Local-energy lower bounds in the triplet M = 0⁻ sector of charges −1, −1, +3/2 with masses 1, 1, 1 in a plane

Particles 1, 2 and 3 have charges −1, −1, +3/2 and masses 1, 1, 1, and move in a continuous plane, with 1/r potentials. The first two are identical, with spin ½. With ħ = 1,
H = p₁²/2 + p₂²/2 + p₃²/2 − 1.5/r₁ − 1.5/r₂ + 1/r₁₂,
where r₁ and r₂ are measured from particle 3 and p₃ = −p₁ − p₂.
The triplet M = 0⁻ sector has angular momentum 0, odd parity under reflection and antisymmetry in the positions of 1 and 2. It has no s orbitals, so its continuum starts at E∞ = −0.25, the 2p energy of the pair (1, 3), whose reduced mass is 0.5. Bound the bottom E₁ of its spectrum from below without knowing any higher level, with gaps relative to the binding energy B = E∞ − E₁.

Bounds and the final range are rounded outwards (lower ends down, upper ends up). Gaps come from the printed numbers.

Barta's inequality. Every function of the sector is A times a function of r₁, r₂, r₁₂, with A = x₁y₂ − y₁x₂. Take φ = N exp(−S) with N = A, which needn't be normalizable. Writing ψ = φf gives ⟨H⟩ = ∫ |φ|² Σᵢ|∇ᵢf|²/(2mᵢ) + ⟨Hφ/φ⟩, so E₁ is at least the infimum of the local energy Hφ/φ = V + Σᵢ(ΔᵢS − |∇ᵢS|² + 2∇ᵢS·∇ᵢN/N)/(2mᵢ), as the kinetic energy annihilates N. The poles of the potential V cancel if S's slope in each distance is exactly that pair's reduced mass times its attraction, divided by ½ (in a plane) plus the order of N's zero where that pair meets, here 0.5 × 1.5/1.5 and −0.5 × 1/1.5. That gives S₀ = 0.5r₁ + 0.5r₂ − (1/3)r₁₂ and, with θᵢ the angle at particle i,
Hφ/φ = −11/18 + (1/6) cos θ₁ + (1/6) cos θ₂ − 0.25 cos θ₃.
This is least on a straight line, since a stationary triangle would need all three cosines' coefficients to share a strict sign. With particle 1, 2 or 3 in the middle it is −31/36, −31/36 or −1/36, so E₁ ≥ −31/36. Dropping the repulsion and p₃² gives −1, which is worse. From above, 154 Hylleraas terms give E₁ ≤ −0.319709, which sets the scale B ≈ 0.06971.

Cubic corrections. Take S = S₀ + P/(ℓ² + r₁² + r₂²) with ℓ = 7, where the cubic P leaves those slopes unchanged wherever two particles meet. Hφ/φ is concave in P, so the best P solves a convex problem. Its terms were dropped one at a time, always the one least missed on a sample of triangles. The table admits them in the reverse order, and gives the best bound so far:
term added | E₁ ≥ | gap/B
r₁₂² | −31/36 | 7.8
(r₁ + r₂)(r₁r₂ − r₁₂²) | −0.666 | 5.0
(r₁³ + r₂³) | −0.571 | 3.6
r₁₂³ | −0.564 | 3.5
[r₁r₂(r₁ + r₂ − r₁₂) + r₁₂(r₁² + r₂²)/2] | −0.475 | 2.2
(r₁² + r₂²) | −0.446 | 1.8
With all the terms, ℓ = 1 gives −0.528, ℓ = 3 gives −0.475 and ℓ = 20 gives −0.574.

Certificates. Clearing denominators turns Hφ/φ − E into a polynomial of degree 11, and its Bernstein coefficients are checked to be nonnegative on boxes of size and shape that cover all triangles, however large. With P's coefficients rounded, which can cost a little,
P = 2.5r₁₂² − 0.14(r₁ + r₂)(r₁r₂ − r₁₂²) proves E₁ ≥ −0.667;
P = 2.3r₁₂² − 0.14(r₁³ + r₂³) − 0.0092r₁₂³ − 0.082(r₁ + r₂)(r₁r₂ − r₁₂²) proves E₁ ≥ −0.566;
P = (r₁² + r₂²) + 2.1r₁₂² − 0.4(r₁³ + r₂³) − 0.24r₁₂³ − 0.37(r₁ + r₂)(r₁r₂ − r₁₂²) + 0.44[r₁r₂(r₁ + r₂ − r₁₂) + r₁₂(r₁² + r₂²)/2] proves E₁ ≥ −0.452. On a few triangles, the local energy of S₀ compares as follows with that for the last P, whose three parts use the unrounded slopes:
r₁, r₂, r₁₂ | Hφ/φ for S₀ | S's three slopes | V | terms linear in S | quadratic term | Hφ/φ
2, 4, 2 | −0.86 | 0.507, 0.385, −0.112 | −0.63 | 0.89 | −0.63 | −0.37
2, 4, 4 | −0.49 | 0.512, 0.408, 0.0133 | −0.875 | 1.028 | −0.487 | −0.334
2, 4, 6 | −0.03 | 0.550, 0.454, 0.0551 | −0.96 | 1.14 | −0.32 | −0.14
2, 10, 8 | −0.86 | 0.508, 0.0978, 0.141 | −0.78 | 0.83 | −0.28 | −0.23
4, 6, 8 | −0.29 | 0.446, 0.290, 0.138 | −0.50 | 0.41 | −0.35 | −0.44
12, 16, 20 | −0.38 | 0.331, 0.126, 0.143 | −0.17 | 0.07 | −0.19 | −0.29

What holds the cubic bound down at ℓ = 7. The dual optimum (uncertified) is a distribution over the triangles where Hφ/φ is least, here with r₁ ≤ r₂. Each row merges nearby triangles and shows the heaviest:
weight | r₁, r₂, r₁₂
54% | 5.21, 5.25, 8.47
25% | 2.14, 2.14, ≈ 0 (flat)
12% | infinitely large, as ≈ 0 : 1.00 : 1.00 (flat)
5% | infinitely large, as 1.00 : 1.00 : ≈ 0 (flat)
4% | ≈ 0, 4.54, 4.54 (flat)
< 1% | all others

Higher degrees. Take S = S₀ + P/(ℓ² + r₁² + r₂²)ⁿ, with P of degree 2n + 1 and ℓ from a coarse scan:
n | coefficients | ℓ | E₁ ≥ | gap/B | seconds
1 | 6 | 7 | −0.446 | 1.8 | 0.3
2 | 23 | 7 | −0.3375 | 0.26 | 1
3 | 55 | 4 | −0.32279 | 0.044 | 9
4 | 106 | 7 | −0.320192 | 0.0069 | 40
So −0.320192 ≤ E₁ ≤ −0.319709. The binding energy lies between 0.069709 and 0.070192.